Casimir bounds for Mn₆Cu₃ as a triangular cupola

Sites 1…6 are Mn²⁺ (s = 5/2); sites 7, 8, 9 are Cu²⁺ (s = 1/2). H = Σ J Sᵢ·Sⱼ over 15 bonds (model values, cm⁻¹):
J = 30 on 1–7, 2–7, 3–8, 4–8, 5–9, 6–9
J = −10 on 7–8, 7–9, 8–9
J = 1 on 1–2, 1–6, 2–3, 3–4, 4–5, 5–6
Bound E₀, the lowest of its 373,248 energies, by splitting H into solvable pieces.

Bounds are rounded outwards (lower ones down, upper ones up). Gaps, the slack and its shares come from the printed numbers.

If H is a sum of pieces, E₀ is at least the sum of their lowest eigenvalues. S(A) sums the spins on the sites A, so S(A)² = Σ s(s+1) + 2Σ Sᵢ·Sⱼ. Two such spins of sizes a and b, coupled to c (written a ⊗ b → c), have S(A)·S(B) = [c(c+1) − a(a+1) − b(b+1)]/2. Images are under the 6 symmetries generated by (1 2)(3 6)(4 5)(8 9) and (1 3 5)(2 4 6)(7 8 9).

Minimizing each bond, E₀ ≥ −6×(5/2)×(5/2 + 1) − 6×30×(1/2)×(5/2 + 1) − 3×10×(1/2)×(1/2) = −375. That would need S₁·S(2,6,7) = −2×8.75 − 1.75 = −19.25, below its minimum −16.25.

A star is a site with some of its neighbours. A linear program shares the couplings among stars:
  0.5 S₁·S(2,6,7) ≥ −0.5×(5/2)×(11/2 + 1) = −8.125; likewise S₂·S(1,3,7), S₃·S(2,4,8), S₄·S(3,5,8), S₅·S(4,6,9) and S₆·S(1,5,9)
  29.5 S₇·S(1,2) ≥ −29.5×(1/2)×(5 + 1) = −88.5; likewise S₈·S(3,4) and S₉·S(5,6)
  −10 S₇·S₈ ≥ −10×(1/2)×(1/2) = −2.5; likewise S₇·S₉ and S₈·S₉
Pairs in several pieces get their full J: 2×0.5 = 1 on 1–2, 1–6; 29.5 + 0.5 = 30 on 1–7 (and pairs equivalent by symmetry). So E₀ ≥ −6×8.125 − 3×88.5 − 3×2.5 = −321.75. No weights do better: ⟨Sᵢ·Sⱼ⟩ = −6.25 on 1–2, 3–4, 5–6; −8.5 on 1–6, 2–3, 4–5; −1.5 on 1–7, 2–7, 3–8, 4–8, 5–9, 6–9; 0.25 on 7–8, 7–9, 8–9 obeys all such inequalities at this energy. But it makes S(1,2,7)² = 18.25 + 2×(−6.25 − 2×1.5) = −0.25, below its minimum 0.75.

Adding triangles:
  0.5 S₁·S(6,7) ≥ −0.5×(5/2)×(3 + 1) = −5; likewise S₂·S(3,7), S₃·S(2,8), S₄·S(5,8), S₅·S(4,9) and S₆·S(1,9)
  0.5 S(1,2,7)² ≥ 0.5×(1/2)×(3/2) = 0.375; likewise S(3,4,8)² and S(5,6,9)²
  28.5 S₇·S(1,2) ≥ −28.5×(1/2)×(5 + 1) = −85.5; likewise S₈·S(3,4) and S₉·S(5,6)
  −10 S₇·S₈ ≥ −10×(1/2)×(1/2) = −2.5; likewise S₇·S₉ and S₈·S₉
Pairs in several pieces get their full J: 2×0.5 = 1 on 1–6; 28.5 + 1 + 0.5 = 30 on 1–7 (and pairs equivalent by symmetry). Subtract the squares' s(s+1) terms, 3×8.75 + 1.5×0.75 = 27.375. So E₀ ≥ −6×5 + 3×0.375 − 3×85.5 − 3×2.5 − 27.375 = −320.25. Bicliques such as S(1,9)·S(6,7) gain nothing.

S(A)², S(B)² and S(A)·S(B) commute, so mixed pieces are solvable too, bonded or not:
  −0.1 S(1,6,7)·S(2,3,5,8) + 0.05 S(1,6,7)² + 0.05 S(2,3,5,8)² is least at 1/2 ⊗ 0 → 1/2: −0.1×0 + 0.05×0.75 + 0.05×0 = 0.0375 [6 images]
  −S₇·S(4,5,8,9) + 0.1 S(4,5,8,9)² is least at 1/2 ⊗ 2 → 5/2: −1 + 0.1×6 = −0.4 [3 images]
  −1.6 S(1,8)·S(2,9) + 0.65 S(1,8)² + 0.65 S(2,9)² is least at 3 ⊗ 3 → 6: −1.6×9 + 0.65×12 + 0.65×12 = 1.2 [3 images]
  1.2 S₇·S(1,2,3) + 0.1 S(1,2,3)² is least at 1/2 ⊗ 5/2 → 2: 1.2×(−1.75) + 0.1×8.75 = −1.225 [6 images]
  27.3 S₇·S(1,2) + 1.3 S(1,2)² is least at 1/2 ⊗ 5 → 9/2: 27.3×(−3) + 1.3×30 = −42.9 [3 images]
  −6.4 S₇·S₈ ≥ −6.4×(1/2)×(1/2) = −1.6; likewise S₇·S₉ and S₈·S₉
Pairs in several pieces get their full J: 2.6 + 2×0.2 − 4×0.1 − 1.6 = 1 on 1–2; 0.2 + 0.1 − 3×0.1 = 0 on 1–3; 2×0.1 − 2×0.1 = 0 on 1–4; 3×0.2 + 4×0.1 = 1 on 1–6; 27.3 + 2×1.2 + 0.2 + 2×0.1 − 0.1 = 30 on 1–7; 1.3 − 3×0.1 − 1 = 0 on 1–8; 1.2 + 0.2 + 3×0.1 − 0.1 − 1.6 = 0 on 1–9; 0.2 − 2×0.1 − 2×1 − 1.6 − 6.4 = −10 on 7–8 (and pairs equivalent by symmetry). Subtract the squares' s(s+1) terms, 15.6×8.75 + 5.1×0.75 = 140.325. So E₀ ≥ 6×0.0375 − 3×0.4 + 3×1.2 − 6×1.225 − 3×42.9 − 3×1.6 − 140.325 = −278.55.

Any state's mean energy bounds E₀ from above. A collinear state with 3…7 down frustrates 1–2, 3–4, 4–5, 5–6, 7–8, 7–9 and gives −6×37.5 − 2×6.25 − 2.5 + 2×2.5 + 4×6.25 = −210. In a coupled state Sᵢ acts as gᵢS(A) (projection theorem), with g = 1 at first. Joining A to B adds the energy K times the product S(A)·S(B), where K = Σ J gᵢgⱼ over the bonds between them:
  Align S(1,2) to 5: g = 1/2, inner bonds 1×6.25 = 6.25.
  Align S(3,4) to 5: g = 1/2, inner bonds 1×6.25 = 6.25.
  Align S(5,6) to 5: g = 1/2, inner bonds 1×6.25 = 6.25.
  S(5,6) with S₉, 5 ⊗ 1/2 → 9/2: product (24.75 − 30 − 0.75)/2 = −3, K = 2×30×(1/2) = 30, energy −90; g scales by (30 − 3)/24.75 = 12/11 and −1/11.
  S(1,2) with S₇, 5 ⊗ 1/2 → 9/2: product (24.75 − 30 − 0.75)/2 = −3, K = 2×30×(1/2) = 30, energy −90; g scales by (30 − 3)/24.75 = 12/11 and −1/11.
  S(3,4) with S₈, 5 ⊗ 1/2 → 9/2: product (24.75 − 30 − 0.75)/2 = −3, K = 2×30×(1/2) = 30, energy −90; g scales by (30 − 3)/24.75 = 12/11 and −1/11.
  S(1,2,7) with S(5,6,9), 9/2 ⊗ 9/2 → 4: product (20 − 24.75 − 24.75)/2 = −14.75, K = 1×(6/11)×(6/11) − 10×(−1/11)×(−1/11) = 26/121, energy −767/242; g scales by 1/2 and 1/2.
  S(1,2,5,6,7,9) with S(3,4,8), 4 ⊗ 9/2 → 1/2: product (0.75 − 20 − 24.75)/2 = −22, K = 2×1×(3/11)×(6/11) − 2×10×(−1/11)×(−1/22) = 26/121, energy −52/11.
So E₀ ≤ 3×6.25 − 3×90 − 767/242 − 52/11 < −259.14, with S = 1/2.

method | certified E₀ | relative gap to −263.23
15 bonds | ≥ −375.00 | 42%
+ 57 stars | ≥ −321.75 | 22%
+ 4 triangles | ≥ −320.25 | 22%
+ 3 bicliques | ≥ −320.25 | 22%
24 pieces as above | ≥ −278.55 | 5.8%
best mixed pieces found (0.2 s) | ≥ −275.31 | 4.6%
SDP, ⟨O†O⟩ ≥ 0 for O linear in the spins (8 moments, <0.1 s) | ≥ −439.23 | 67%
SDP, O quadratic (112 moments, 0.1 s) | ≥ −264.11 | 0.33%
collinear | ≤ −210.00 | 20%
coupled | ≤ −259.14 | 1.6%
matrix-product state (80 multiplets kept, S = 1/2, 2 s) | ≤ −263.23 | 0

Uncertified ⟨Sᵢ·Sⱼ⟩, averaged over images, in the matrix-product state (coupled state in brackets): 5.76 (6.25) on 1–2, −5.95 (−3.64) on 1–6, −1.47 (−1.50) on 1–7, −0.09 (−0.10) on 7–8. The last split's slack, −263.23 + 278.55 = 15.32, divides among its pieces by how far their means in that state (from unrounded correlations) exceed their minima:
piece | mean | minimum | share with images
−6.4 S₇·S₈ | 0.58 | −1.6 | 43%
1.2 S₇·S(1,2,3) + 0.1 S(1,2,3)² | −0.70 | −1.225 | 21%
−0.1 S(1,6,7)·S(2,3,5,8) + 0.05 S(1,6,7)² + 0.05 S(2,3,5,8)² | 0.53 | 0.0375 | 19%
−1.6 S(1,8)·S(2,9) + 0.65 S(1,8)² + 0.65 S(2,9)² | 1.76 | 1.2 | 11%
−S₇·S(4,5,8,9) + 0.1 S(4,5,8,9)² | −0.17 | −0.4 | 5%
27.3 S₇·S(1,2) + 1.3 S(1,2)² | −42.78 | −42.9 | 2%
Rounding makes the shares total 101%.